Effective mass along ∇z from the ground state's density, in a tetragonal lattice with space group P4mm

In the infinite continuum, H = −∇² + (∇²√ρ)/√ρ has ground state √ρ, where

ρ = 1 − 0.5 C₁ − 0.15 C₂ − 0.15 C₃
C₁ = cos z
C₂ = sin z
C₃ = cos x cos z + cos y cos z

The coordinates are the phases of the reciprocal basis vectors, in which ∇² = ∂x² + ∂y² + 0.75∂z². For small k along ∇z the lowest band is φ|k|². Bound φ = m/m*, which is also a mean-field condensate's superfluid fraction at this density.

Bounds are rounded outwards (lower ones down, upper ones up). Percentages come from the printed numbers.

For periodic u, the state √ρ exp(iκ(z + u)) has energy κ²J, where J = ⟨ρ|∇(z + u)|²⟩ is a mean over the cell. The best u is exact to order κ², so φ = min J/0.75. Subdividing the cell proves 0.18 ≤ ρ ≤ 1.82, so φ ≥ 0.18. By Cauchy–Schwarz, any conserved current also gives a lower bound. A uniform one gives φ ≥ 1/⟨1/ρ⟩ ≥ 0.82, and straight streamlines (Leggett) the mean of each line's harmonic mean, φ ≥ 0.83. At fixed z, ρ averages to 1 − 0.5 cos z − 0.15 sin z, so the best u(z) gives the harmonic mean of that, φ ≤ 0.86.

Any u has a residual r = ∇·ρ∇(z + u), and correcting it would lower J by exactly ⟨r (−∇·ρ∇)⁻¹ r⟩. Replacing ρ there by its extremes puts the minimum between J − R/0.18 and J − R/1.82, where R = ⟨r (−∇²)⁻¹ r⟩. These ten waves are needed, with −∇²f = tf:

wave | t | mean square
f₁ = cos z | 0.75 | 1/2
f₂ = sin z | 0.75 | 1/2
f₃ = cos x sin z + cos y sin z | 1.75 | 1/2
f₄ = cos x + cos y | 1 | 1
f₅ = cos 2z | 3 | 1/2
f₆ = sin 2z | 3 | 1/2
f₇ = cos x cos 2z + cos y cos 2z | 4 | 1/2
f₈ = cos x sin 2z + cos y sin 2z | 4 | 1/2
f₉ = cos x cos y sin 2z | 5 | 1/8
f₁₀ = cos 2x sin 2z + cos 2y sin 2z | 7 | 1/2

∇z·∇C₁ = −0.75 f₂, ∇z·∇C₂ = 0.75 f₁ and ∇z·∇C₃ = −0.75 f₃. So u = 0 has r = −0.1125 f₁ + 0.375 f₂ + 0.1125 f₃ and R = 0.1125²×(1/2)/0.75 + 0.375²×(1/2)/0.75 + 0.1125²×(1/2)/1.75 ≈ 0.1058, giving 0.21 ≤ φ ≤ 0.93, which gains nothing from below. Next vary u in f₁, f₂ and f₃.

−∇·(C₁∇f₁) = (3/4) f₅
−∇·(C₂∇f₁) = (3/4) f₆
−∇·(C₃∇f₁) = (3/4) f₇
−∇·(C₁∇f₂) = (3/4) f₆
−∇·(C₂∇f₂) = −(3/4) f₅
−∇·(C₃∇f₂) = (3/4) f₈
−∇·(C₁∇f₃) = (5/4) f₈
−∇·(C₂∇f₃) = (1/2) f₄ − (5/4) f₇
−∇·(C₃∇f₃) = (3/4) f₆ + (5/2) f₉ + (7/8) f₁₀

With coefficients c₁, c₂ and c₃, J = 0.75 + 0.1125 c₁ − 0.375 c₂ − 0.1125 c₃ + 0.375 c₁² + 0.375 c₂² + 0.875 c₃². Near its minimum, u = −0.15 f₁ + 0.5 f₂ + 0.06 f₃ has J ≈ 0.6442 and
r = 0.0075 f₃ + 0.0045 f₄ − 0.1125 f₅ + 0.177375 f₆ − 0.028125 f₇ + 0.09375 f₈ + 0.0225 f₉ + 0.007875 f₁₀.
Then R ≈ 0.00860 (its largest parts being 61% from f₆, 25% from f₅ and 13% from f₈), so 0.795 ≤ φ ≤ 0.853. The best u has the symmetry of ∇z·∇ρ, and all such waves up to a cutoff give:

symmetrized waves in u | J/0.75 ≤ | φ ≥ | φ ≤ | width/(1 − φ) | time
5 with t ≤ 1.75 | 0.859 | 0.794 | 0.853 | 38% | 5 ms
13 with t ≤ 4 | 0.8463 | 0.8383 | 0.8455 | 4.6% | 0.9 ms
33 with t ≤ 8.75 | 0.8446 | 0.8433 | 0.8445 | 0.77% | 1 ms
74 with t ≤ 17 | 0.84432 | 0.84409 | 0.84429 | 0.13% | 6 ms
169 with t ≤ 32 | 0.8442556 | 0.8442467 | 0.8442548 | 0.0052% | 2 ms
377 with t ≤ 59.75 | 0.84425321 | 0.84425277 | 0.84425317 | 0.00026% | 16 ms

So 1.18447882 ≤ m*/m ≤ 1.18447939. Second order in ρ − 1 gives 1 − 0.1058/0.75, which is provably too high, by about 9.4% of 1 − φ. Along ∇x, φ lies in [0.996, 0.997], so that direction is lighter.

Changing the modulation gives:

ρ | second order | certified φ
1 − 0.25 C₁ − 0.075 C₂ − 0.075 C₃ | 0.965 | [0.963, 0.964]
1 − 0.15 C₂ − 0.15 C₃ | 0.984 | [0.983, 0.984]
1 − 0.5 C₁ − 0.15 C₃ | 0.870 | [0.857, 0.858]
1 − 0.5 C₁ − 0.15 C₂ | 0.864 | [0.852, 0.853]